Order of two Bloch levels at Γ in a simple cubic lattice with space group Pn3̄m

A particle in the infinite continuum has H = −∇² + V, with

V = 0.6 C₁ − 0.1 C₂ + 0.3 C₃
C₁ = cos x cos y cos z
C₂ = cos 2x + cos 2y + cos 2z
C₃ = cos 2x sin y sin z + cyclic

Lengths are in units of a/2π and energies of (2πħ/a)²/2m, for a cube of side a. Reciprocal vectors G = (h, j, l) have integer entries, and |G|² = h² + j² + l².

At Bloch vector k = (0, 0, 0), sector A is even under (x, y, z) → (−y + π, −x + π, z) and (−z + π, y, −x + π), and odd under (−x, y + π, z + π). Sector B is even under (−x, y + π, z + π) and (x, −z + π, −y + π), and odd under (x + π, −y, z + π). Bound their lowest levels, E_A and E_B, and Δ = E_B − E_A. “+ cyclic” adds the two images, under x → y → z → x, of all the terms before it in its sum.

Bounds are rounded outwards (lower ones down, upper ones up), and each term in a sum's upper bound is rounded up. Percentages, and bounds on Δ for this V, come from the printed numbers.

Term by term V ≥ −(0.6×1 + 0.1×3 + 0.3×3) = −1.8, and subdividing the cell proves V ≥ v = −0.901.

Sector A has symmetrized waves of kinetic energy 1, 3, 5, …, of which seven are needed.

function | kinetic energy t | mean square
f₁ = sin x + sin y + sin z | 1 | 3/2
f₂ = sin x sin y sin z | 3 | 1/8
f₃ = cos 2x sin y + cos 2x sin z + cyclic | 5 | 3/2
f₄ = sin 2x cos y cos z + cyclic | 6 | 3/8
f₅ = sin 3x + sin 3y + sin 3z | 9 | 3/2
f₆ = cos 2x cos 2y sin z + cyclic | 9 | 3/8
f₇ = sin 3x sin y sin z + cyclic | 11 | 3/8

C₁f₁ = (1/2) f₄
C₂f₁ = −(1/2) f₁ + f₃ + (1/2) f₅
C₃f₁ = −(3/2) f₂ + (1/2) f₃ − f₆ + (1/2) f₇
Vf₁ = 0.05 f₁ − 0.45 f₂ + 0.05 f₃ + 0.3 f₄ − 0.05 f₅ − 0.3 f₆ + 0.15 f₇

So f₁ has energy θ = 1 + 0.05 = 1.05, and squared couplings (after normalization) w₂ = 0.45²/12 = 0.016875, w₃ = 0.05² = 0.0025, w₄ = 0.3²/4 = 0.0225, w₅ = 0.05² = 0.0025, w₆ = 0.3²/4 = 0.0225 and w₇ = 0.15²/4 = 0.005625. Orthogonal to f₁, H ≥ t + v ≥ 3 − 0.901 = 2.099. By the Schur complement, any E below 2.099 with Σ w/(t + v − E) ≤ θ − E is a lower bound. At E = 1.023 the sum is 0.016875/1.076 + 0.0025/3.076 + 0.0225/4.076 + 0.025/7.076 + 0.005625/9.076 ≤ 0.0157 + 0.0009 + 0.0056 + 0.0036 + 0.0007 = 0.0265, and θ − E = 0.027, so E_A ≥ 1.023. Temple's inequality, with variance Σw = 0.0725 and the second level at least 2.099, gives 1.05 − 0.0725/1.049 ≥ 0.980. V averages 0.15 in f₂, so f₁ + u f₂ has energy (1.05 − 0.075 u + 0.2625 u²)/(1 + (1/12) u²), and u = 0.21 gives E_A ≤ 1.042.

Sector B starts at t = 1, 2, 3, …, of which eight are needed.

function | t | mean square
g₁ = cos x | 1 | 1/2
g₂ = cos y cos z | 2 | 1/4
g₃ = cos x sin y sin z | 3 | 1/8
g₄ = cos x cos 2y + cos x cos 2z | 5 | 1/2
g₅ = cos 2x cos y cos z | 6 | 1/8
g₆ = cos 3x | 9 | 1/2
g₇ = sin 2x cos 2y sin z + sin 2x sin y cos 2z | 9 | 1/4
g₈ = cos 3x sin y sin z | 11 | 1/8

C₁g₁ = (1/2) g₂ + (1/2) g₅
C₂g₁ = (1/2) g₁ + g₄ + (1/2) g₆
C₃g₁ = (1/2) g₃ + (1/2) g₇ + (1/2) g₈
Vg₁ = −0.05 g₁ + 0.3 g₂ + 0.15 g₃ − 0.1 g₄ + 0.3 g₅ − 0.05 g₆ + 0.15 g₇ + 0.15 g₈

Here θ = 1 − 0.05 = 0.95, and w₂ = 0.3²/2 = 0.045, w₃ = 0.15²/4 = 0.005625, w₄ = 0.1² = 0.01, w₅ = 0.3²/4 = 0.0225, w₆ = 0.05² = 0.0025, w₇ = 0.15²/2 = 0.01125 and w₈ = 0.15²/4 = 0.005625. E must stay below 2 − 0.901 = 1.099. At E = 0.78 the sum is 0.045/0.319 + 0.005625/1.319 + 0.01/3.319 + 0.0225/4.319 + 0.01375/7.319 + 0.005625/9.319 ≤ 0.142 + 0.005 + 0.004 + 0.006 + 0.002 + 0.001 = 0.160, and θ − E = 0.17, so E_B ≥ 0.78. Temple's inequality, with variance Σw = 0.1025, gives 0.95 − 0.1025/0.149 ≥ 0.26. V averages −0.1 in g₂, so g₁ + u g₂ has energy (0.95 + 0.3 u + 0.95 u²)/(1 + 0.5 u²), and u = −0.3 gives E_B ≤ 0.91.

So far −0.262 ≤ Δ ≤ −0.113, which already puts B lower. Now let P project on a sector's n functions of least kinetic energy, listed above or not. Ritz's upper bound ignores the rest. Schur's lower bound keeps the couplings to them, but lowers V to −0.901 among them. Aronszajn's lowers W = V + 0.901 ≥ 0 to WP(PWP)⁻¹PW, and also bounds the second level, which Temple's inequality needs.

sector | n | Ritz (upper) | Schur | Aronszajn | Temple | (upper − best lower)/splitting | time
A | 1 | 1.050 | 1.023 | 1.024 | 0.982 | 18% | 4 ms
A | 3 | 1.0412 | 1.0316 | 1.0317 | 1.0162 | 6.6% | 5 ms
A | 7 | 1.032923 | 1.032895 | 1.032896 | 1.032775 | 0.019% | 4 ms
A | 16 | 1.03289811 | 1.03289761 | 1.03289761 | 1.03289253 | 0.00035% | 5 ms
B | 1 | 0.95 | 0.78 | 0.80 | 0.63 | 105% | 4 ms
B | 3 | 0.903 | 0.887 | 0.887 | 0.838 | 11% | 4 ms
B | 7 | 0.8919 | 0.8892 | 0.8892 | 0.8723 | 1.9% | 4 ms
B | 17 | 0.889539 | 0.889510 | 0.889511 | 0.889192 | 0.020% | 5 ms
B | 40 | 0.88951267 | 0.88951254 | 0.88951254 | 0.88950964 | 9.1×10⁻⁵% | 8 ms

Hence −0.14338557 ≤ Δ ≤ −0.14338494, and B is lower. Among all the levels at this k (uncertified), E_A is band 7 and E_B is shared by bands 2 to 4.

First-order perturbation theory gives Δ = −0.1. Second order gives 1.05 − 0.016875/2 − 0.0025/4 − 0.0225/5 − 0.025/8 − 0.005625/10 ≈ 1.03275 for A, which is provably too low, by about 0.10% of |Δ|. For B it gives 0.95 − 0.045/1 − 0.005625/2 − 0.01/4 − 0.0225/5 − 0.01375/8 − 0.005625/10 ≈ 0.89291, which is provably too high, by about 2.4% of |Δ|.

By Hellmann–Feynman, ⟨C⟩ is a level's slope in that term's amplitude. The means in the converged states are uncertified, and the last column is proved.

term | mean in f₁ | in state A | in g₁ | in state B | Δ without the term
C₁ | 0 | −0.02 | 0 | −0.17 | [−0.0947, −0.0946]
C₂ | −1/2 | −0.53 | 1/2 | 0.61 | [−0.0298, −0.0297]
C₃ | 0 | −0.09 | 0 | −0.03 | [−0.149, −0.148]